Three electrons on a ring with a sideways force

Three electrons (ħ = m = 1) move in the continuum on a ring of circumference 16, with −8 ≤ x ≤ 8, in the potential v(x) = −0.5 cos(πx/8). They have the softened Coulomb repulsion w(r) = 0.5/√(r² + 0.0625) along the chord r = (16/π)|sin(πΔx/16)|. E is the lowest doublet without flux. What does a flux Φ of half a quantum do?

Bounds, including those on w and one-electron levels, are rounded outwards (lower ones down, upper ones up). Gaps come from the printed numbers.

The lowest one-electron levels are:
Φ | orbital | free wavenumber | energy to first order in v | certified at least
0 | 1 | 0 | 0 + 0 | −0.367
0 | 2, 3 | ±(1/8)π | 0.077 + 0 ± 0 | −0.110, 0.122
0 | 4, 5 | ±(1/4)π | 0.308 + 0 ± 0 | 0.334, 0.459
½ | 1, 2 | ±(1/16)π | 0.019 + 0 ± 0.250 | −0.367, −0.110
½ | 3, 4 | ±(3/16)π | 0.173 + 0 ± 0 | 0.124, 0.318
Dropping w gives E ≥ −2 × 0.367 − 0.110 = −0.844, and w ≥ w(16/π) ≥ 0.098 for each of three pairs raises that to −0.550.

A preliminary trial state gives E ≤ 0.08. Bazley's inequality w ≥ P[P(w + c)⁻¹P]⁻¹P − c holds for any projection P and shift c > 0. If P keeps the orbital products with energy under the cutoff 0.08 + 3c, all others stay at or above 0.08, and a finite matrix gives the bound. Projected singly, the pairs in the orbitals (1,1,2), even or odd under exchange, would trade means for harmonic means:
pair | number | ⟨w⟩ | 1/⟨1/(w + 0.2)⟩ − 0.2
(1,1) even | 1 | 0.579 | 0.383
(1,2) odd | 1.5 | 0.385 − 0.177 ≈ 0.208 | 0.186
(1,2) even | 0.5 | 0.385 + 0.177 ≈ 0.562 | 0.370
First order is about −0.844 + 0.579 + 1.5 × 0.208 + 0.5 × 0.562 ≈ 0.328. The cutoff 0.68 keeps 44 doublets and gives 0.026. The best trial state's main configurations in the first eight orbitals have these uncertified weights.
orbitals | energy | in that matrix's lowest state | in the best trial state
(1,1,2) | −2 × 0.367 − 0.110 = −0.844 | 0.7406 | 0.6417
(1,2,3) | −0.367 − 0.110 + 0.122 = −0.355 | 0.1410 | 0.1798
(1,1,4) | −2 × 0.367 + 0.334 = −0.400 | 0.0850 | 0.1046
(1,3,4) | −0.367 + 0.122 + 0.334 = 0.089 | 0.0089 | 0.0193
(2,2,4) | −2 × 0.110 + 0.334 = 0.114 | 0.0077 | 0.0141
(2,3,3) | −0.110 + 2 × 0.122 = 0.134 | 0.0074 | 0.0134
(1,2,5) | −0.367 − 0.110 + 0.459 = −0.018 | 0.0027 | 0.0049
all others | – | 0.0067 | 0.0222

Rayleigh–Ritz gives upper bounds, and gaps are relative to w's effect, 0.913.
c | cutoff | states | lower | upper | gap | time
0.2 | 0.68 | 44 | 0.026 | 0.087 | 6.7% | 30 ms
0.5 | 1.58 | 132 | 0.046 | 0.076 | 3.3% | 40 ms
1 | 3.08 | 352 | 0.057 | 0.071 | 1.5% | 80 ms
2 | 6.08 | 982 | 0.0638 | 0.0688 | 0.55% | 0.51 s
So 0.0638 ≤ E ≤ 0.0688. The trial state has ⟨Σw⟩ ≈ 0.691 and largest natural occupations 1.814, 0.997, 0.138, 0.038.

The same method encloses the other states.
state | bound without w | main orbitals and weight | lower | upper | minus E
lowest quartet at Φ = 0 | −0.355 | (1,2,3), 92% | 0.19038 | 0.19070 | [0.12158, 0.12690]
lowest doublet at Φ = ½ | −0.844 | (1,1,2), 64% | 0.0623 | 0.0673 | [−0.0065, 0.0035]
lowest quartet at Φ = ½ | −0.353 | (1,2,3), 93% | 0.19544 | 0.19576 | [0.12664, 0.13196]
These enclosures do not resolve the ground state's shift. The ground state is a doublet at both fluxes.

Other repulsions give:
w | ground state at Φ = 0 | at Φ = ½ | shift
0.05/√(r² + 0.0625) | doublet [−0.72794, −0.72741] | doublet [−0.72808, −0.72751] | [−0.00067, 0.00043]
0.125/√(r² + 0.0625) | doublet [−0.5687, −0.5662] | doublet [−0.5689, −0.5664] | [−0.0027, 0.0023]
0.25/√(r² + 0.0625) | doublet [−0.3306, −0.3247] | doublet [−0.3311, −0.3251] | [−0.0064, 0.0055]
0.75/√(r² + 0.0625) | doublet [0.3732, 0.3821] | doublet [0.3700, 0.3789] | [−0.0121, 0.0057]